Local-energy lower bounds in the triplet M = 0⁻ sector of charges −1, −1, +2 with masses 1, 1, 0.5 in a plane

Particles 1, 2 and 3 have charges −1, −1, +2 and masses 1, 1, 0.5, and move in a continuous plane, with 1/r potentials. The first two are identical, with spin ½. With ħ = 1,
H = p₁²/2 + p₂²/2 + p₃² − 2/r₁ − 2/r₂ + 1/r₁₂,
where r₁ and r₂ are measured from particle 3 and p₃ = −p₁ − p₂.
The triplet M = 0⁻ sector has angular momentum 0, odd parity under reflection and antisymmetry in the positions of 1 and 2. It has no s orbitals, so its continuum starts at E∞ = −0.29629629…, the 2p energy of the pair (1, 3), whose reduced mass is 1/3. Bound the bottom E₁ of its spectrum from below without knowing any higher level, with gaps relative to the binding energy B = E∞ − E₁.

Bounds and the final range are rounded outwards (lower ends down, upper ends up). Gaps come from the printed numbers.

Barta's inequality. Every function of the sector is A times a function of r₁, r₂, r₁₂, with A = x₁y₂ − y₁x₂. Take φ = N exp(−S) with N = A, which needn't be normalizable. Writing ψ = φf gives ⟨H⟩ = ∫ |φ|² Σᵢ|∇ᵢf|²/(2mᵢ) + ⟨Hφ/φ⟩, so E₁ is at least the infimum of the local energy Hφ/φ = V + Σᵢ(ΔᵢS − |∇ᵢS|² + 2∇ᵢS·∇ᵢN/N)/(2mᵢ), as the kinetic energy annihilates N. The poles of the potential V cancel if S's slope in each distance is exactly that pair's reduced mass times its attraction, divided by ½ (in a plane) plus the order of N's zero where that pair meets, here (1/3) × 2/1.5 and −0.5 × 1/1.5. That gives S₀ = (4/9)r₁ + (4/9)r₂ − (1/3)r₁₂ and, with θᵢ the angle at particle i,
Hφ/φ = −19/27 + (4/27) cos θ₁ + (4/27) cos θ₂ − (32/81) cos θ₃.
This is least on a straight line, since a stationary triangle would need all three cosines' coefficients to share a strict sign. With particle 1, 2 or 3 in the middle it is −89/81, −89/81 or −1/81, so E₁ ≥ −89/81. Dropping the repulsion and p₃² gives −16/9, which is worse. From above, 154 Hylleraas terms give E₁ ≤ −0.442134, which sets the scale B ≈ 0.1458.

Cubic corrections. Take S = S₀ + P/(ℓ² + r₁² + r₂²) with ℓ = 7, where the cubic P leaves those slopes unchanged wherever two particles meet. Hφ/φ is concave in P, so the best P solves a convex problem. Its terms were dropped one at a time, always the one least missed on a sample of triangles. The table admits them in the reverse order, and gives the best bound so far:
term added | E₁ ≥ | gap/B
r₁₂² | −89/81 | 4.5
(r₁³ + r₂³) | −0.878 | 3.0
(r₁ + r₂)(r₁r₂ − r₁₂²) | −0.793 | 2.4
[r₁r₂(r₁ + r₂ − r₁₂) + r₁₂(r₁² + r₂²)/2] | −0.793 | 2.4
r₁₂³ | −0.653 | 1.4
(r₁² + r₂²) | −0.614 | 1.2
With all the terms, ℓ = 1 gives −0.75, ℓ = 3 gives −0.664, ℓ = 20 gives −0.777 and ℓ = 40 gives −0.913.

Certificates. Clearing denominators turns Hφ/φ − E into a polynomial of degree 11, and its Bernstein coefficients are checked to be nonnegative on boxes of size and shape that cover all triangles, however large. With P's coefficients rounded, which can cost a little,
P = 2.5r₁₂² − 0.23(r₁³ + r₂³) proves E₁ ≥ −0.89;
P = 3r₁₂² − 0.37(r₁³ + r₂³) − 0.3r₁₂³ − 0.42(r₁ + r₂)(r₁r₂ − r₁₂²) + 0.56[r₁r₂(r₁ + r₂ − r₁₂) + r₁₂(r₁² + r₂²)/2] proves E₁ ≥ −0.657;
P = 0.81(r₁² + r₂²) + 2.6r₁₂² − 0.36(r₁³ + r₂³) − 0.27r₁₂³ − 0.4(r₁ + r₂)(r₁r₂ − r₁₂²) + 0.51[r₁r₂(r₁ + r₂ − r₁₂) + r₁₂(r₁² + r₂²)/2] proves E₁ ≥ −0.622. On a few triangles, the local energy of S₀ compares as follows with that for the last P, whose three parts use the unrounded slopes:
r₁, r₂, r₁₂ | Hφ/φ for S₀ | S's three slopes | V | terms linear in S | quadratic term | Hφ/φ
2, 4, 4 | −0.64 | 0.461, 0.367, 0.0733 | −1.25 | 1.42 | −0.64 | −0.47
4, 6, 8 | −0.37 | 0.398, 0.254, 0.209 | −0.71 | 0.54 | −0.43 | −0.60
4, 20, 20 | −0.58 | 0.485, 0.0127, 0.160 | −0.55 | 0.55 | −0.39 | −0.39
6, 8, 10 | −0.50 | 0.322, 0.175, 0.231 | −0.483 | 0.267 | −0.332 | −0.548
8, 10, 2 | −1.10 | 0.388, 0.241, −0.160 | 0.05 | 0.13 | −0.55 | −0.37
12, 16, 20 | −0.50 | 0.295, 0.104, 0.184 | −0.24 | 0.09 | −0.23 | −0.38

What holds the cubic bound down at ℓ = 7. The dual optimum (uncertified) is a distribution over the triangles where Hφ/φ is least, here with r₁ ≤ r₂. Each row merges nearby triangles and shows the heaviest:
weight | r₁, r₂, r₁₂
49% | 5.08, 5.19, 7.94
28% | 2.30, 2.30, ≈ 0 (flat)
9% | infinitely large, as ≈ 0 : 1.00 : 1.00 (flat)
9% | infinitely large, as 1.00 : 1.00 : ≈ 0 (flat)
5% | ≈ 0, 4.60, 4.60 (flat)
< 1% | all others

Higher degrees. Take S = S₀ + P/(ℓ² + r₁² + r₂²)ⁿ, with P of degree 2n + 1 and ℓ from a coarse scan:
n | coefficients | ℓ | E₁ ≥ | gap/B | seconds
1 | 6 | 7 | −0.614 | 1.2 | 0.3
2 | 23 | 7 | −0.4642 | 0.15 | 1
3 | 55 | 5 | −0.4454 | 0.022 | 6
4 | 106 | 5 | −0.442644 | 0.0035 | 30
So −0.442644 ≤ E₁ ≤ −0.442134. The binding energy lies between 0.145837 and 0.146348.